Three quarks of masses 2, 3 and 15 with a Coulomb strength of 0.6

In the 3D continuum (ħ = 1), with no exchange symmetry imposed, H = p₁²/4 + p₂²/6 + p₃²/30 + Σ (rᵢⱼ − 0.6/rᵢⱼ). Bound the lowest energy E at zero total momentum.

Final and intermediate bounds are rounded outwards (lower ones down, upper ones up), with their coefficients rounded in the safe direction. Gaps come from the printed numbers.

1. Sharing the kinetic energy. Each of these momenta is conjugate to its pair's separation, and is squared using p₁ + p₂ + p₃ = 0:
k₁₂ = 0.6p₁ − 0.4p₂, k₁₂² = 0.6p₁² + 0.4p₂² − 0.24p₃²
k₁₃ = 3p₁/4 − p₃/4, k₁₃² = 3p₁²/4 − 3p₂²/16 + p₃²/4
k₂₃ = 0.7p₂ − 0.3p₃, k₂₃² = −0.21p₁² + 0.7p₂² + 0.3p₃²
The kinetic energy is at least 0.24k₁₂² + 0.183k₁₃² + 0.149k₂₃², term by term:
p₁²: 0.6·0.24 + (3/4)·0.183 − 0.21·0.149 ≤ 1/4
p₂²: 0.4·0.24 − (3/16)·0.183 + 0.7·0.149 ≤ 1/6
p₃²: −0.24·0.24 + (1/4)·0.183 + 0.3·0.149 ≤ 1/30

2. The pairs. H is at least the sum of three pair Hamiltonians, each its ak² plus its potential. If φu > 0 and Q = r(h − ε)(φu)/φ ≥ 0, then h ≥ ε, by Barta's inequality. The polynomial u is the series solution of Q = 0, cut off and rounded down.
As 0.24 ≥ 1/4.17, pair 12 is at least h/4.17, with h = −∇² − 2.502/r + 4.17r.
ε = 1.82, φ = exp(−3.2r): Q = −ru″ − (2 − 6.4r)u′ + (3.898 − 12.06r + 4.17r²)u.
Then u = 1 + 1.949r + 1.335r² gives Q ≥ 0.000802r + 2.9568r² − 7.9728r³ + 5.5669r⁴ ≥ 0, as 7.9728² ≤ 4·2.9568·5.5669.
As 0.183 ≥ 1/5.47, pair 13 is at least h/5.47, with h = −∇² − 3.282/r + 5.47r.
ε = 1.02, φ = exp(−3.7r): Q = −ru″ − (2 − 7.4r)u′ + (4.118 − 14.71r + 5.47r²)u.
Then u = 1 + 2.059r + 1.500r² gives Q ≥ 0.005562r + 3.5591r² − 10.803r³ + 8.205r⁴ ≥ 0, as 10.803² ≤ 4·3.5591·8.205.
As 0.149 ≥ 1/6.72, pair 23 is at least h/6.72, with h = −∇² − 4.032/r + 6.72r.
ε = −0.15, φ = exp(−4.1r): Q = −ru″ − (2 − 8.2r)u′ + (4.168 − 16.66r + 6.72r²)u.
Then u = 1 + 2.08r + 1.51r² gives Q ≥ 0.008 + 0.00544r + 3.124r² − 11.18r³ + 10.14r⁴ ≥ 0, as 11.18² ≤ 4·3.124·10.14.
So E ≥ 1.82/4.17 + 1.02/5.47 − 0.15/6.72 ≥ 0.600.

3. A Gaussian. Take ψ = exp(−(r₁₂² + 2r₁₃² + 3r₂₃²)/2), and read its coefficients as conductances, with Laplacian
L = [3, −1, −2; −1, 4, −3; −2, −3, 5].
With node 3 grounded, its inverse is [4, 1; 1, 3]/11.
The resistances Rᵢⱼ are 5 (12), 4 (13) and 3 (23), over 11. Each component of rᵢⱼ has the variance Rᵢⱼ/2, so ⟨r⟩ = 2√(R/π) and ⟨1/r⟩ = 2/√(πR), while ⟨pᵢ²⟩ = 3Lᵢᵢ/2. The kinetic energy is (3/4)(3/2 + 4/3 + 5/15) = 19/8, Σ⟨1/r⟩ = 2√(11/π)·(1/√5 + 1/√4 + 1/√3) ≥ 5.7055, and Σ⟨r⟩ = 2(√5 + √4 + √3)/√(11π) ≤ 2.0305.

4. The upper bound. Stretching that state by t gives ⟨H⟩ ≤ 19/(8t²) + 2.0305t − 3.4233/t. At t = 0.92, E ≤ 0.954.

Result: 0.600 ≤ E ≤ 0.954. The gap is 12.6% of the trial state's kinetic energy, (19/8)/0.92² ≈ 2.81. Exact pair levels, which guided each ε, would give 0.695, and a basis of Gaussians gives 0.780 (both uncertified).

Second case. With no exchange symmetry imposed, H = p₁²/4 + p₂²/6 + p₃²/30 + Σ (rᵢⱼ − 1/rᵢⱼ).

1. Sharing the kinetic energy.
k₁₂ = 0.6p₁ − 0.4p₂, k₁₂² = 0.6p₁² + 0.4p₂² − 0.24p₃²
k₁₃ = 0.8p₁ − p₃/5, k₁₃² = 0.8p₁² − 0.16p₂² + p₃²/5
k₂₃ = 0.7p₂ − 0.3p₃, k₂₃² = −0.21p₁² + 0.7p₂² + 0.3p₃²
The kinetic energy is at least 0.217k₁₂² + 0.19k₁₃² + 0.157k₂₃², term by term:
p₁²: 0.6·0.217 + 0.8·0.19 − 0.21·0.157 ≤ 1/4
p₂²: 0.4·0.217 − 0.16·0.19 + 0.7·0.157 ≤ 1/6
p₃²: −0.24·0.217 + 0.2·0.19 + 0.3·0.157 ≤ 1/30

2. The pairs.
As 0.217 ≥ 1/4.61, pair 12 is at least h/4.61, with h = −∇² − 4.61/r + 4.61r.
ε = −2.76, φ = exp(−4r): Q = −ru″ − (2 − 8r)u′ + (3.39 − 13.24r + 4.61r²)u.
Then u = 1 + 1.69r + r² gives Q ≥ 0.01 + 0.0091r + 1.624r² − 5.450r³ + 4.61r⁴ ≥ 0, as 5.450² ≤ 4·1.624·4.61.
As 0.19 ≥ 1/5.27, pair 13 is at least h/5.27, with h = −∇² − 5.27/r + 5.27r.
ε = −4.31, φ = exp(−4.3r): Q = −ru″ − (2 − 8.6r)u′ + (3.33 − 14.18r + 5.27r²)u.
Then u = 1 + 1.665r + 0.9472r² gives Q ≥ 0.00025r + 1.1063r² − 4.6568r³ + 4.9917r⁴ ≥ 0, as 4.6568² ≤ 4·1.1063·4.9917.
As 0.157 ≥ 1/6.37, pair 23 is at least h/6.37, with h = −∇² − 6.37/r + 6.37r.
ε = −7.43, φ = exp(−4.9r): Q = −ru″ − (2 − 9.8r)u′ + (3.43 − 16.58r + 6.37r²)u.
Then u = 1 + 1.715r + 1.018r² gives Q ≥ 0.00145r + 1.3798r² − 5.9539r³ + 6.4846r⁴ ≥ 0, as 5.9539² ≤ 4·1.3798·6.4846.
So E ≥ −2.76/4.61 − 4.31/5.27 − 7.43/6.37 ≥ −2.583.

3. A Gaussian. Take ψ = exp(−(2r₁₂² + 5r₁₃² + 7r₂₃²)/2), and read its coefficients as conductances, with Laplacian
L = [7, −2, −5; −2, 9, −7; −5, −7, 12].
With node 3 grounded, its inverse is [9, 2; 2, 7]/59.
The resistances Rᵢⱼ are 12 (12), 9 (13) and 7 (23), over 59. The kinetic energy is (3/4)(7/2 + 9/3 + 12/15) = 5.475, Σ⟨1/r⟩ = 2√(59/π)·(1/√12 + 1/√9 + 1/√7) ≥ 8.6670, and Σ⟨r⟩ = 2(√12 + √9 + √7)/√(59π) ≤ 1.3383.

4. The upper bound. Stretching that state by t gives ⟨H⟩ ≤ 5.475/t² + 1.3383t − 8.667/t. At t = 1.07, E ≤ −1.885.

Result: −2.583 ≤ E ≤ −1.885. The gap is 14.6% of the trial state's kinetic energy, 5.475/1.07² ≈ 4.78. Exact pair levels would give −2.534, and a basis of Gaussians gives −2.330 (both uncertified).